The hyperfine ground state of a copper complex with 9 nuclei

A spin 1/2, S₁, has H = Σ A S₁·I (model values, MHz) with 1 × ⁶³Cu (I = 3/2, A = 60), 2 × ¹H (I = 1/2, A = 40), 4 × ³⁵Cl (I = 3/2, A = 10), 1 × ¹⁴N (I = 1, A = 8) and 1 × ³⁵Cl (I = 3/2, A = 2). Bound the lowest energy E₀.

Bounds are rounded outwards (lower ones down, upper ones up), term by term in the sums for δ. Errors come from the printed bounds.

E₀ is at least the sum of the minima of H's parts, and for spins a ≤ b a dot product lies between −a(b+1) and ab. Nucleus by nucleus, E₀ ≥ −60×(1/2)×(3/2 + 1) − 2×40×(1/2)×(1/2 + 1) − 4×10×(1/2)×(3/2 + 1) − 8×(1/2)×(1 + 1) − 2×(1/2)×(3/2 + 1) = −195.5.

Call the groups' total spins S₂ to S₆. A star of bonds has no sign problem, so by Perron–Frobenius the ground state has each at its largest size, K = 3/2 for S₂, 2×1/2 = 1 for S₃, 4×3/2 = 6 for S₄, 1 for S₅ and 3/2 for S₆. Lieb–Mattis gives its total spin, S = |3/2 + 1 + 6 + 1 + 3/2 − 1/2| = 21/2. The collinear state gives E₀ ≤ −(1/2)×(60×3/2 + 40×1 + 10×6 + 8×1 + 2×3/2) = −100.5, and group by group E₀ ≥ −60×(1/2)×(3/2 + 1) − 40×(1/2)×(1 + 1) − 10×(1/2)×(6 + 1) − 8×(1/2)×(1 + 1) − 2×(1/2)×(3/2 + 1) = −160.5.

Slice the couplings into nested layers, each with one coupling to a sum of spins S(…):
  20 S₁·S₂ ≥ −20×(1/2)×(3/2 + 1) = −25
  30 S₁·S(2,3) ≥ −30×(1/2)×(5/2 + 1) = −52.5
  2 S₁·S(2,3,4) ≥ −2×(1/2)×(17/2 + 1) = −9.5
  6 S₁·S(2,3,4,5) ≥ −6×(1/2)×(19/2 + 1) = −31.5
  2 S₁·S(2…6) ≥ −2×(1/2)×(11 + 1) = −12
So E₀ ≥ −130.5.

For spin 1/2 and A > 0 the ground state has every group up and the central spin down, mixed with single flip-flops. Its energy is −ΣAK/2 − δ, where the secular equation reads δ = Σ A²K/(2ΣAK + 2δ − A). Here 2ΣAK = 402 and A²K = 60²×3/2 = 5400, 40²×1 = 1600, 10²×6 = 600, 8²×1 = 64, 2²×3/2 = 6. The right side falls with δ, so upper and lower bounds alternate, starting from half the largest A:
  δ ≤ 30 gives δ ≥ 5400/402 + 1600/422 + 600/452 + 64/454 + 6/460 ≥ 13.43 + 3.79 + 1.32 + 0.14 + 0.01 = 18.69
  δ ≥ 18.69 gives δ ≤ 5400/379.38 + 1600/399.38 + 600/429.38 + 64/431.38 + 6/437.38 ≤ 14.24 + 4.01 + 1.4 + 0.15 + 0.02 = 19.82
  δ ≤ 19.82 gives δ ≥ 5400/381.64 + 1600/401.64 + 600/431.64 + 64/433.64 + 6/439.64 ≥ 14.149 + 3.983 + 1.39 + 0.147 + 0.013 = 19.682
  δ ≥ 19.682 gives δ ≤ 5400/381.364 + 1600/401.364 + 600/431.364 + 64/433.364 + 6/439.364 ≤ 14.16 + 3.987 + 1.391 + 0.148 + 0.014 = 19.7
So E₀ ≥ −(402/4 + 19.7) = −120.2, and E₀ ≤ −120.182.

From above, couple spins of sizes a and b to c (a ⊗ b → c), step by step. In a coupled state Sᵢ acts as gᵢS(X) (projection theorem), with g = 1 at first. Joining X to Y adds the energy G times the product S(X)·S(Y), where G = Σ A gᵢgⱼ over the bonds between them:
  Align S(2,3) to 5/2: g = 2/5 for spin 1 and 3/5 for spin 3/2.
  Align S(4,5,6) to 17/2: g = 2/17 for spin 1, 3/17 for spin 3/2 and 12/17 for spin 6.
  S₁ with S(2,3), 1/2 ⊗ 5/2 → 2: product (6 − 0.75 − 8.75)/2 = −1.75, G = 60×(3/5) + 40×(2/5) = 52, energy −91; g scales by (0.75 − 1.75)/6 = −1/6 and 7/6.
  S(1,2,3) with S(4,5,6), 2 ⊗ 17/2 → 21/2: product (120.75 − 6 − 80.75)/2 = 17, G = 10×(−1/6)×(12/17) + 8×(−1/6)×(2/17) + 2×(−1/6)×(3/17) = −71/51, energy −71/3.
So E₀ ≤ −91 − 71/3 = −344/3, with S = 21/2.

Diagonalizing 6 states certifies −120.1969 ≤ E₀ ≤ −120.1968 MHz. Measured from the upper end, and relative to the 19.6968 that it gains below the collinear state, the errors are 382% for nuclei, 205% for groups, 52% for layers, 0.016% for δ's lower bound on E₀ and 28% for the coupled state. At total Sᶻ = 21/2, ⟨Sᶻ⟩ ≈ −0.408 for S₁, 1.433 for S₂, 0.982 for S₃, 5.994 for S₄, 0.999 for S₅ and 1.500 for S₆.